Freezing one spin at a time: a lower bound for an open chain of 9 sites in the Hubbard model

The nine sites have one orbital each, and the eight bonds are 1–2–…–9. The Hamiltonian is H = −t Σ hᵢⱼ + U Σ nᵢ↑nᵢ↓, where hᵢⱼ = Σσ (c†ᵢσ cⱼσ + h.c.) hops along a bond. Here t = 1 and U = 3, so energies are in units of t.

We bound E₀, the lowest energy of this finite lattice model with eight electrons, from below using only 9×9 matrices.

Bounds are rounded outwards (lower ones down, upper ones up), unless marked “about”. Gaps and percentages come from the printed numbers.

The one-electron levels are ±1.902, ±1.618, ±1.176, ±0.618 and 0, so eight free electrons close a shell below a gap of 0.618. Minimizing the one-body part and the interaction separately gives about −10.63. From above, the best determinant found, which breaks spin symmetry with |n↑ − n↓| up to 0.75, gives −5.611 and a Lanczos vector of spin 0 over 15,876 determinants gives E₀ ≤ −6.701, a correlation energy of 1.090.

Every multiplet has a state with four electrons of each spin. Write H = H↑ + H↓, where H↑ has the up spins' one-body terms and half of the interaction. The down electrons don't move in H↑ (a Falicov–Kimball model), so its minimum is found by freezing them on four sites, raising those by 1.5, and filling the lowest four levels. H↓ has the same minimum. There are 126 patterns, in 66 symmetry classes, and all were bounded in interval arithmetic in <0.01 s. These are the lowest eight and the highest two. A bond is cut if just one of its ends holds a frozen electron.

frozen on | equivalent patterns | bonds cut | moving electrons there | energy ≥
{1, 3, 7, 9} | 1 | 6 | 0.71 | −3.6820
{1, 3, 5, 9} | 2 | 6 | 0.71 | −3.6691
{1, 3, 5, 7} | 2 | 7 | 0.78 | −3.6089
{1, 3, 5, 6} | 2 | 5 | 0.76 | −3.5367
{1, 3, 5, 8} | 2 | 7 | 0.80 | −3.5309
{1, 3, 4, 6} | 2 | 5 | 0.72 | −3.5189
{1, 3, 7, 8} | 2 | 5 | 0.78 | −3.5134
{1, 5, 7, 8} | 2 | 5 | 0.78 | −3.5092
{2, 3, 4, 5} | 2 | 2 | 1.12 | −3.1153
{3, 4, 6, 7} | 1 | 4 | 1.09 | −3.0979

With {1, 3, 7, 9} frozen, the filled levels are −1.640, −1.033, −0.787 and −0.222, and the next is 0.961. Before rounding, the filled levels add up to the table's first energy, so E₀ ≥ 2×(−3.6820) = −7.3640. That closes 83% of the distance from −10.63 to the upper bound and leaves 61% of the correlation energy.

Nothing yet makes the frozen and the moving electrons share one density, as the two spins do at Sᶻ = 0 in any multiplet. Adding Σ wᵢ(nᵢ↑ − nᵢ↓) to H↑ and subtracting it from H↓ leaves H unchanged, and keeps the halves mirror images. A moving electron now pays wᵢ and a frozen one −wᵢ. The table gives mean densities per spin and site for the pattern above, each rounded on its own, and tuned values of w, with w₁ = 0.

equivalent sites | frozen | moving | trial state | w
1, 9 | 1 | 0.15 | 0.46 | 0
2, 8 | 0 | 0.74 | 0.47 | 0.1
3, 7 | 1 | 0.21 | 0.42 | 0.04
4, 6 | 0 | 0.68 | 0.45 | 0.08
5 | 0 | 0.45 | 0.41 | 0.06

lowest patterns now | bonds cut | filled levels' sum ≥ | Σw over the pattern | energy ≥
{1, 3, 5, 8} | 7 | −3.2944 | 0.2 | −3.4944
{1, 3, 6, 8} | 7 | −3.2741 | 0.22 | −3.4941
{2, 4, 5, 7} | 6 | −3.2100 | 0.28 | −3.4900
{1, 3, 4, 6} | 5 | −3.2899 | 0.2 | −3.4899
{1, 2, 4, 6} | 5 | −3.2229 | 0.26 | −3.4829
{1, 5, 6, 8} | 5 | −3.2424 | 0.24 | −3.4824

So E₀ ≥ 2×(−3.4944) = −6.9888, and the gap shrinks by 57%, to 26% of the correlation energy. For other U and electron numbers N the same steps give:

U | N | a lowest pattern at w = 0 | bonds cut | E₀ ≥ | with tuned w | E₀ ≤ (determinant)
−4 | 8 | {2, 4, 6, 8} | 8 | −21.541 | −21.219 | −19.779
0.5 | 8 | {1, 3, 7, 9} | 6 | −9.880 | −9.793 | −9.729
2 | 8 | {1, 3, 7, 9} | 6 | −8.171 | −7.876 | −7.061
4 | 8 | {1, 3, 7, 9} | 6 | −6.737 | −6.331 | −4.604
8 | 8 | {1, 3, 7, 9} | 6 | −5.255 | −4.917 | −2.928
16 | 8 | {1, 3, 7, 9} | 6 | −4.152 | −3.959 | −2.244
3 | 2 | {1} | 1 | −3.779 | −3.628 | −3.530
3 | 4 | {1, 9} | 2 | −6.769 | −6.401 | −5.756
3 | 6 | {1, 4, 9} | 4 | −8.017 | −7.605 | −6.472
3 | 10 | {2, 4, 5, 6, 8} | 6 | −4.364 | −3.989 | −2.611
3 | 12 | {2, 3, 4, 5, 7, 8} | 4 | 0.983 | 1.395 | 2.528
3 | 14 | {2, 3, 4, 5, 6, 7, 8} | 2 | 8.231 | 8.599 | 9.244